Free energy of the Ising model with couplings of both signs in a field on the square-kagome lattice with two types of bond

The infinite square-kagome lattice has sites A to F in each cell (x,y). With a bare letter meaning cell 0, the bonds of type 1 are the translates of A–C, A–F(0,−1), B–C(1,0), B–F(0,−1), C–D, C–E(−1,0), D–F and E–F; those of type 2 are the translates of A–B, A–D, B–E and D–E. Each site has a spin + or −, and δᵢⱼ is 1 for equal spins and 0 otherwise, while uᵢ is 1 for + and 0 for −. The Boltzmann weight has a factor (1/2)^δᵢⱼ for each bond of type 1, (8/7)^δᵢⱼ for each bond of type 2 and 5^uᵢ for each site. Up to a shift of the energy's zero, that is H = −ΣJσᵢσⱼ − hΣσᵢ with βJ₁ = −0.347, βJ₂ = 0.067 and βh = 0.805. Z sums these weights on a box of N sites with free boundaries. Bound p = lim (ln Z)/N, which is −βf per site.

Bounds are rounded outwards (lower ones down, upper ones up). Gaps and percentages come from the printed numbers.

Give the states +, − independent probabilities (9/10, 1/10) on A, B, D and E; (5/14, 9/14) on C and F. By Gibbs–Bogoliubov, p is at least any state's entropy plus its mean log weight, here 0.4340 + (18/35) ln(1/2) + (41/75) ln(8/7) + 0.7190 ln 5, so p ≥ 1.3077.

Order the sites by y, then x, then letter, and write the weight as a product of one factor W per site, which depends on that site and on a few earlier ones, its shield. Summing over the last site turns its W into a number R(shield), and so on backwards, so each site multiplies Z by between min R and max R. Moving a positive factor from some sites in one W to their translates in another leaves p unchanged, and can make R more even. Each site is numbered 0, and its shield 1, 2, … is the first k of its list, but always includes those before the semicolon, with which it interacts.
A: F(0,−1); B(−1,0), E(−1,0), F(1,−1), F(−1,0), F(2,−1), F(−2,0), F(3,−1)
B: A, F(0,−1); F(1,−1), B(−1,0), E(−1,0), F(2,−1), F(−1,0), F(3,−1)
C: A, E(−1,0), B(−1,0); B, F(1,−1), F(−1,0), F(2,−1), F(−2,0)
D: C, A; B, F(1,−1), F(−1,0), F(2,−1), F(−2,0), F(3,−1)
E: D, B; F(1,−1), F(−1,0), F(2,−1), F(−2,0), F(3,−1), F(−3,0)
F: E, D; F(−1,0), B, F(1,−1), F(−2,0), F(2,−1), F(−3,0)

With nothing moved, only the sites that interact with site 0 matter.
A: W = (1/2)^δ₀₁ · 5^u₀, so R(+) = 5/2 + 1 = 7/2, R(−) = 5 + 1/2 = 11/2.
B: W = (1/2)^δ₀₂ · (8/7)^δ₀₁ · 5^u₀, so R(++) = 20/7 + 1 = 27/7, R(+−) = 40/7 + 1/2 = 87/14, R(−+) = 5/2 + 8/7 = 51/14, R(−−) = 5 + 4/7 = 39/7.
C: W = (1/2)^(δ₀₁ + δ₀₂ + δ₀₃) · 5^u₀, so R(+++) = 5/8 + 1 = 13/8, R(++−) = R(+−+) = R(−++) = 5/4 + 1/2 = 7/4, R(+−−) = R(−+−) = R(−−+) = 5/2 + 1/4 = 11/4, R(−−−) = 5 + 1/8 = 41/8.
D: W = (1/2)^δ₀₁ · (8/7)^δ₀₂ · 5^u₀, so R(++) = 20/7 + 1 = 27/7, R(+−) = 5/2 + 8/7 = 51/14, R(−+) = 40/7 + 1/2 = 87/14, R(−−) = 5 + 4/7 = 39/7.
E: W = (8/7)^(δ₀₁ + δ₀₂) · 5^u₀, so R(++) = 320/49 + 1 = 369/49, R(+−) = R(−+) = 40/7 + 8/7 = 48/7, R(−−) = 5 + 64/49 = 309/49.
F: W = (1/2)^(δ₀₁ + δ₀₂) · 5^u₀, so R(++) = 5/4 + 1 = 9/4, R(+−) = R(−+) = 5/2 + 1/2 = 3, R(−−) = 5 + 1/4 = 21/4.
Hence 7/2 × 51/14 × 13/8 × 51/14 × 309/49 × 9/4 ≤ e^(6p) ≤ 11/2 × 87/14 × 41/8 × 87/14 × 369/49 × 21/4, and 1.162 ≤ p ≤ 1.779.

At k = 1, move factors from 1,2 of F to 0,1 of E; 1 of A to 0 of F; 2 of B to 0 of F; 1 of C to 0 of A; 3 of C to 0 of B; 2 of C to 0 of E; 1 of D to 0 of C; 1 of E to 0 of D; 2 of F to 0 of D and 1 of F to 0 of E.
A: W = (1/2)^δ₀₁ · 5^u₀ · (19/13)^u₁ · (14/19)^u₀, so R(+) = 35/13 + 19/13 = 54/13, R(−) = 70/19 + 1/2 = 159/38.
B: W = (1/2)^δ₀₂ · (8/7)^δ₀₁ · 5^u₀ · (10/7)^u₂ · (14/19)^u₀, so R(++) = 400/133 + 10/7 = 590/133, R(+−) = 80/19 + 1/2 = 179/38, R(−+) = 50/19 + 80/49 = 3970/931, R(−−) = 70/19 + 4/7 = 566/133.
C: W = (1/2)^(δ₀₁ + δ₀₂ + δ₀₃) · 5^u₀ · (19/14)^(u₁ + u₂ + u₃) · (2/3)^u₀, so R(+++) = 1.0415 + 2.4996 ≈ 3.541, R(++−) = R(+−+) = R(−++) = 1.535 + 0.921 = 2.456, R(+−−) = R(−+−) = R(−−+) = 2.262 + 0.339 = 2.601, R(−−−) = 3.333 + 0.125 = 3.458.
D: W = (1/2)^δ₀₁ · (8/7)^δ₀₂ · 5^u₀ · (3/2)^u₁ · (15/13)^u₀ · (7/9)^u₀, so R(++) = 50/13 + 3/2 = 139/26, R(+−) = 175/52 + 12/7 = 1849/364, R(−+) = 200/39 + 1/2 = 439/78, R(−−) = 175/39 + 4/7 = 1381/273.
E: W = (8/7)^(δ₀₁ + δ₀₂) · 5^u₀ · (17/14)^δ₀₁ · (14/19)^u₀ · (13/15)^u₁ · (7/9)^u₀, so R(++) = 3.9387 + 0.8667 ≈ 4.805, R(+−) = 3.4464 + 0.9905 ≈ 4.437, R(−+) = 3.275 + 1.388 = 4.663, R(−−) = 2.8655 + 1.5860 ≈ 4.452.
F: W = (1/2)^(δ₀₁ + δ₀₂) · 5^u₀ · (14/17)^δ₁₂ · (13/19)^u₀ · (7/10)^u₀ · (9/7)^(u₁ + u₂), so R(++) = 0.815 + 1.361 = 2.176, R(+−) = R(−+) = 1.539 + 0.643 = 2.182, R(−−) = 1.972 + 0.206 = 2.178.
Hence, rounding outwards, 54/13 × 566/133 × 2.455 × 1381/273 × 4.436 × 2.176 ≤ e^(6p) ≤ 159/38 × 179/38 × 3.542 × 439/78 × 4.806 × 2.183, and 1.276 ≤ p ≤ 1.388.

Next, arbitrary moved factors are optimized for each side separately, the lower one by a local search. The upper bound is then the Markov entropy decomposition, which replaces the entropy per site by that of a site given its shield. Gaps are relative to Δ = p − 1.0803, the gain over uniformly random states, which is 0.264 at the midpoint of the best bounds.
k | shield states | p ≥ | p ≤ | gap/Δ | time
1 | 26 | 1.339 | 1.358 | 7.2% | 0.2 s
2 | 28 | 1.340 | 1.357 | 6.4% | 0.2 s
3 | 48 | 1.3434 | 1.3446 | 0.45% | 0.2 s
4 | 96 | 1.34377 | 1.34419 | 0.16% | 0.3 s
5 | 192 | 1.34388 | 1.34399 | 0.042% | 0.4 s
6 | 384 | 1.343921 | 1.343946 | 0.0095% | 0.7 s
7 | 768 | 1.3439316 | 1.3439328 | 0.00045% | 2 s
8 | 1,536 | 1.34393205 | 1.34393235 | 0.00011% | 8 s

The Bethe approximation, 1.3424, lies 0.58% of Δ below the best lower bound. At k = 6, the upper bound is 1.779 with nothing moved, 1.3798 with one-site factors, 1.344486 with pairs, 1.343947 with triples and 1.343946 with four-site factors, as with all factors.

The local distribution that attains the k = 8 upper bound has, uncertified, ⟨δᵢⱼ⟩ = 0.361 on type 1, ⟨δᵢⱼ⟩ = 0.755 on type 2 and ⟨uᵢ⟩ = 0.702, against 0.386, 0.820 and 0.719 in the product state. With the weight 5^(uᵢ) changed to w^(uᵢ), w = 2500/501 gives p ≤ 1.34253085 and w = 501/100 gives p ≤ 1.34533422. As p is convex in ln w, with slope ⟨uᵢ⟩, chords to p ≥ 1.34393205 prove 0.70130 ≤ ⟨uᵢ⟩ ≤ 0.70179, averaged over sites.